Zero-point energy of CuCl₂⁻ with the exact kinetic energy

In CuCl₂⁻, let ρ₁ and ρ₂ be the vectors from the central Cu to the two Cl atoms, in units of 2.158 Å, and θ the angle between them. Put uᵢ = 1/|ρᵢ|, zᵢ = 1 − uᵢ and d = cos θ + 1. With the commonest isotopes and the centre of mass removed, in cm⁻¹,

H = −0.1035(∇₁² + ∇₂²) − (0.2398∇₁ + 0.2398∇₂)² + V₁ + V₂ + 0.1035(u₁² + u₂²)(62400d − 11500d²) + W,
Vᵢ = 177000zᵢ² − 259000zᵢ³ + 10000000zᵢ⁶,
W = 20000z₁z₂.

The potential was fitted to B3LYP/def2-TZVPPD gradients near equilibrium, except for the sixth powers, which were added to keep each Vᵢ above most of its quadratic term. The rounded numbers define H. Bound the lowest of its levels E₀ ≤ E₁ ≤ … with zero angular momentum and no exchange symmetry imposed. All claims are about this model, not about experiment.

Bounds, including any figure marked "at least", are rounded outwards (lower ones down, upper ones up), and the coefficients of inequalities in the safe direction. Gaps and percentages come from the printed bounds.

Three steps lead to a solvable operator below H. The term with the sum of gradients is the central Cu atom's kinetic energy, which is nonnegative and is dropped. By Sturm's theorem Vᵢ ≥ 140000zᵢ². And completing squares, 20000z₁z₂ ≥ −10000(z₁² + z₂²).

At zero angular momentum ψ depends only on the lengths ρᵢ and on c = cos θ, and on ρ₁ρ₂ψ each −∇ᵢ² acts as −∂²/∂ρᵢ² + uᵢ²L², with L² = −∂_c(1 − c²)∂_c. What is left therefore separates, since both bonds see the same angular operator L² + 62400d − 11500d². Its lowest levels λ are at least 352.58 and 1057.01, as found in Legendre polynomials with the potential among high degrees replaced by its minimum.

Each bond is then a Kratzer problem k(−∂²/∂ρ² + λu²) + Dz², with levels D(1 − g/n²) for g = D/k and n = v + ½ + √(g + λ + ¼), v = 0, 1, …. For Cu–Cl, k = 0.1035 and D = 140000 − 10000 = 130000, so g ≈ 1256040 and the lowest has n − √g ≈ 0.657400 and an energy of at least 152.37. Adding the two bonds' energies at the same λ, for quanta (v₁, v₂, angular), gives E₀ ≥ 304.74 from (0, 0, 0), E₁ ≥ 450.2 from (0, 0, 1), E₂ ≥ 536.02 from (0, 1, 0) and E₃ ≥ 536.02 from (1, 0, 0) (200 ms).

That bound on E₀ is 130 under the best upper bound below, or 30% of E₀. In the best trial state below (uncertified), the central atom's kinetic energy accounts for 78 of it, the lowered stretching curves for 34 and the cross terms for 8; the other 10 is gained by relaxing the state.

Temple's inequality needs a bound on E₁ above E₀ ≈ 435.0, and 450.2 leaves a margin of only 15. Call the separable operator H₀. The levels of H₀ + t(H − H₀) rise with t, so a lower bound at one t holds at all larger t, and for H. If at some t a level's Ritz value is under the known bound on the next, Lehmann's method bounds that level and all lower ones from below. Starting from the separable state (0, 1, 0), with 520 functions (23 s):

t | known | Ritz value of the level beneath, at this t | new bounds
0.36 | E₂ ≥ 536.02 | 526.5 | E₁ ≥ 526.5

Now take ρ₁^1049.4 exp(−1048ρ₁) ρ₂^1049.4 exp(−1048ρ₂) (1 − cos θ)^244 times a polynomial in ρ₁, ρ₂ and cos θ. All integrals are rational multiples of its norm (3.0 s). The Ritz energy ε is an upper bound, and with E₁ ≥ 526.5 and the variance σ², Temple's lower bound is ε − σ²/(526.5 − ε), provided that the denominator is positive.

degree | functions | ε | σ² | Temple's bound | gap/E₀
0 | 1 | 442.6 | 4919 | 383.9 | 13%
2 | 10 | 435.3 | 292.2 | 432.0 | 0.76%
4 | 35 | 435.03 | 15.23 | 434.85 | 0.041%
6 | 84 | 435.0155 | 0.6738 | 435.0080 | 0.0017%
8 | 165 | 435.01515 | 0.02415 | 435.01487 | 6.4×10⁻⁵%
10 | 286 | 435.015133 | 0.0007027 | 435.015125 | 1.8×10⁻⁶%

So 435.015125 ≤ E₀ ≤ 435.015133 for CuCl₂⁻. The harmonic frequencies of this H are 382.05, 278.24, 106.25 and 106.25, and half their sum, 436.395, is too high by at least 1.3. The best state has ⟨zᵢ⟩ = 0.00215 and ⟨d⟩ = 0.0041, uncertified.

Gaps and ratios use the printed bounds unless stated. Intermediate decimals and uncertified values are each rounded from full precision, but the half sum and the gain from relaxing use the printed ones. The final lower bound is the row of degree 10.